Temple and Lehmann bounds for a sum of two powers in the g wave

In the continuum in three dimensions, H = −∇² + V(r) (ħ = 1, mass ½), with V(r) = √r − 15/√r. Bound the lowest level E with ℓ = 4, using N-term polynomials in r times r⁵ e^(−1.5r) or in r² times r⁵ e^(−0.25r²) as reduced radial functions. Errors are relative to the kinetic energy.

Bounds are rounded outwards (lower ones down, upper ones up), and Temple's parameter ρ is rounded down. Errors and the gap come from the printed numbers.

Temple's bound, E ≥ ⟨H⟩ − σ²/(ρ − ⟨H⟩) with σ² = ⟨H²⟩ − ⟨H⟩², follows from (H − E)(H − ρ) ≥ 0. It needs a ρ above ⟨H⟩ and no higher than the rest of this sector's spectrum. Interval arithmetic shows V ≥ −0.852 − 18.6/r. That Coulomb potential, a constant plus −b/r with b = 18.6, adds −b²/(2n + 10)² to that constant for n nodes. It therefore has its second level at −0.852 − (18.6/12)² ≈ −3.2545, so take ρ = −3.26. For reference, node counting gives −4.00784658 < E < −4.00784657, with a kinetic energy near 2.55. The tables give the N-term Ritz upper bound, that state's variance and Temple bound, and Lehmann's lower bound. Brackets give errors from the middle of the node count's interval.

For u = r⁵ e^(−1.5r), Hu/u = 15/r − 15/√r − 2.25 + √r. ⟨1/r⟩ = 0.3, ⟨1/√r⟩ = 46189√3 √π/262144 ≈ 0.54092145 and ⟨√r⟩ = 323323√3 √π/524288 ≈ 1.8932251, so ⟨H⟩ ≈ −3.970597. The square is 225/r² − 450/r^(3/2) + 157.5/r + 97.5/√r − 24.9375 − 4.5√r + r, so ⟨H²⟩ ≈ 22.500000 − 76.867785 + 47.250000 + 52.739841 − 24.937500 − 8.519513 + 3.666667 ≈ 15.83171 and σ² ≈ 0.06607. Temple subtracts 0.06607/0.7106 ≈ 0.09298.
With u normalized and ru added, the matrices of 1, H and H² are S ≈ [[1, 3.66667], [3.66667, 14.6667]], H ≈ [[−3.9706, −14.391], [−14.391, −55.6214]] and G ≈ [[15.8317, 56.7974], [56.7974, 213.937]]. From the unrounded entries, Ritz's equation is λ² + 6.809523λ + 11.24918 ≈ 0. Lehmann's bound, the best Temple bound in the span, is the root below ρ of det(G − ρH − λ(H − ρS)), here λ² + 6.24998λ + 8.88594 ≈ 0.
N | Ritz | its σ² | its Temple bound | Lehmann
1 | −3.970 (1.5%) | 0.0661 | −4.064 (2.2%) | −4.064 (2.2%)
2 | −3.9906 (0.68%) | 0.0734 | −4.092 (3.3%) | −4.063 (2.2%)
3 | −4.0028 (0.20%) | 0.0195 | −4.030 (0.87%) | −4.020 (0.48%)
4 | −4.00767 (0.0069%) | 0.000630 | −4.00852 (0.026%) | −4.00849 (0.025%)
6 | −4.007825 (0.00085%) | 0.000187 | −4.00808 (0.0092%) | −4.00800 (0.0060%)
8 | −4.007846503 (2.8×10⁻⁶%) | 1.74×10⁻⁶ | −4.0078489 (0.000091%) | −4.0078481 (0.000060%)
At N = 8 (80 ms), the Ritz state's innermost 1% of probability carries 83% of σ², and its outermost 1% carries 4%. The node count's ρ = −2.89 would take Lehmann's bound to −4.00784752 (0.000037%).

For u = r⁵ e^(−0.25r²), Hu/u = −15/√r + 5.5 + √r − 0.25r². ⟨1/√r⟩ ≈ 0.5656811, ⟨√r⟩ ≈ 1.789952 and ⟨r²⟩ = 11, so ⟨H⟩ ≈ −3.94526. The square is 225/r − 165/√r + 0.25 + 11√r + r + 7.5r^(3/2) − 2.75r² − 0.5r^(5/2) + 0.0625r⁴, so ⟨H²⟩ ≈ 72.9494 − 93.3374 + 0.2500 + 19.6895 + 3.2422 + 44.5474 − 30.2500 − 10.2922 + 8.9375 ≈ 15.7364 and σ² ≈ 0.1713. Temple subtracts 0.1713/0.6853 ≈ 0.2500.
Adding r²u gives S ≈ [[1, 11], [11, 143]], H ≈ [[−3.94526, −43.7603], [−43.7603, −541.545]] and G ≈ [[15.7364, 175.522], [175.522, 2112.79]]. From the unrounded entries, Ritz's equation is λ² + 6.49956λ + 10.0714 ≈ 0. Lehmann's is λ² + 5.99584λ + 7.56125 ≈ 0.
N | Ritz | its σ² | its Temple bound | Lehmann
1 | −3.945 (2.5%) | 0.171 | −4.20 (7.5%) | −4.20 (7.5%)
2 | −3.949 (2.3%) | 0.168 | −4.20 (7.5%) | −4.20 (7.5%)
3 | −4.0017 (0.24%) | 0.0374 | −4.053 (1.8%) | −4.047 (1.5%)
4 | −4.0018 (0.24%) | 0.0369 | −4.052 (1.7%) | −4.046 (1.5%)
6 | −4.0068 (0.041%) | 0.0108 | −4.022 (0.56%) | −4.020 (0.48%)
8 | −4.00758 (0.010%) | 0.00403 | −4.0130 (0.20%) | −4.0126 (0.19%)
At N = 8 (0.1 s), the Ritz state's innermost 1% of probability carries 58% of σ², and its outermost 1% carries 7%.

With ρ = −3.26, the tables give at best −4.0078481 ≤ E ≤ −4.007846503, a gap of 0.000063%.